Three to six bosons with gravity and Yukawa repulsion: energy bounds

N bosons move in the three-dimensional continuum at zero total momentum, with H = Σpᵢ²/2m + Σv(rᵢⱼ) and
v(r) = −1/r + exp(−2r)/r.
Units are ħ = m = 1. Bound the ground-state energy E for N = 3 to 6, and decide which clusters are stable.

Bounds and ranges are rounded outwards (lower ends down, upper ends up), with pair levels rounded down, and ⟨h⟩ and its terms up. Percentages come from the printed numbers, and those after ≤ are rounded up.

Pair bounds. E is at least the number of pairs times the lowest level of h = −a∇² + v. Dropping each pair's overall motion gives a = 1/(N − 1); the Hall–Post identity Σ(pᵢ − pⱼ)² = NΣpᵢ² − (Σpᵢ)² drops nothing and gives a = 2/N. From above, exp(−Σrᵢⱼ²/2Ns) gives each pair ⟨h⟩ = 3a/4s + ⟨v⟩. Percentages are gaps to the best upper bound, relative to its size.

N = 3. With a = 0.5, E ≥ 3 × (−0.3443) = −1.0329 (24%); with a ≈ 0.6667, E ≥ 3 × (−0.2836) = −0.8508 (2.0%, 0.02 s). At s = 2.5, E ≤ 3 × (0.2000 − 0.4646) = −0.7938; a function of Σrᵢⱼ² reaches −0.8252.

N = 4. With a ≈ 0.3333, E ≥ 6 × (−0.4396) = −2.6376 (31%); with a = 0.5, E ≥ 6 × (−0.3443) = −2.0658 (2.4%, 0.01 s). At s = 1.67, E ≤ 6 × (0.2246 − 0.5502) = −1.9536; a function of Σrᵢⱼ² reaches −1.9971.

N = 5. With a = 0.25, E ≥ 10 × (−0.5125) = −5.1250 (33%); with a = 0.4, E ≥ 10 × (−0.3955) = −3.9550 (2.4%, 0.01 s). At s = 1.25, E ≤ 10 × (0.2400 − 0.6175) = −3.7750; a function of Σrᵢⱼ² reaches −3.8287.

N = 6. With a = 0.2, E ≥ 15 × (−0.572) = −8.580 (33%); with a ≈ 0.3333, E ≥ 15 × (−0.440) = −6.600 (2.3%, 0.01 s). At s = 0.995, E ≤ 15 × (0.2513 − 0.6736) = −6.3345; a function of Σrᵢⱼ² reaches −6.3981.

Upper bounds from sums of K Gaussians exp(−Σcᵢⱼrᵢⱼ²), symmetrized as needed:
system | K | E ≤ | gap to the best lower bound | time
N = 3 | 1 | −0.7939 | 6.8% | 0.02 s
N = 3 | 4 | −0.8342 | 2.0% | 0.1 s
N = 3 | 12 | −0.8344 | 2.0% | 0.5 s
N = 3 | 32 | −0.8344 | 2.0% | 3.6 s
N = 4 | 1 | −1.954 | 5.5% | 0.02 s
N = 4 | 4 | −2.018 | 2.4% | 0.5 s
N = 4 | 10 | −2.018 | 2.4% | 2.7 s
N = 4 | 24 | −2.018 | 2.4% | 14 s
N = 5 | 1 | −3.775 | 4.7% | 0.02 s
N = 5 | 2 | −3.862 | 2.4% | 0.8 s
N = 5 | 6 | −3.864 | 2.4% | 8.6 s
N = 5 | 14 | −3.864 | 2.4% | 45 s
N = 6 | 1 | −6.336 | 4.1% | 0.3 s
N = 6 | 2 | −6.448 | 2.4% | 11 s
N = 6 | 4 | −6.449 | 2.3% | 43 s
N = 6 | 7 | −6.449 | 2.3% | 127 s
Temple's inequality is not used, as it needs ⟨H²⟩, which for this potential and these states was not available in closed form.

Uncertified moments, in h's lowest level / in the last trial state:
N | ⟨T⟩ | rms r | R: probability of r < R
3 | 0.5993 / 0.5996 | 2.964 / 2.890 | 1: 0.089 / 0.081; 2.4: 0.511 / 0.505; 5.3: 0.952 / 0.964
4 | 1.331 / 1.338 | 2.411 / 2.330 | 0.87: 0.100 / 0.088; 1.9: 0.486 / 0.476; 4.2: 0.947 / 0.964
5 | 2.366 / 2.385 | 2.072 / 1.996 | 0.76: 0.101 / 0.086; 1.7: 0.510 / 0.501; 3.6: 0.947 / 0.967
6 | 3.702 / 3.740 | 1.842 / 1.773 | 0.68: 0.100 / 0.085; 1.5: 0.501 / 0.490; 3.2: 0.948 / 0.969
Dividing ⟨h⟩'s excess by h's even-parity gap bounds the chance that a pair is outside that level: (−0.27813 + 0.2836)/0.2019 ≤ 2.8% for N = 3, (−0.33633 + 0.3443)/0.2402 ≤ 3.4% for N = 4, (−0.38640 + 0.3955)/0.2706 ≤ 3.4% for N = 5 and (−0.4299 + 0.440)/0.295 ≤ 3.5% for N = 6.

Results. Two particles have energy in [−0.20958, −0.20957]. For N = 3, −0.8508 ≤ E ≤ −0.8344: it is 0.624 to 0.642 below its lowest break-up threshold. For N = 4, −2.0658 ≤ E ≤ −2.018: it is 1.167 to 1.232 below its lowest break-up threshold. For N = 5, −3.9550 ≤ E ≤ −3.864: it is 1.79 to 1.94 below its lowest break-up threshold. For N = 6, −6.600 ≤ E ≤ −6.449: it is 2.49 to 2.74 below its lowest break-up threshold.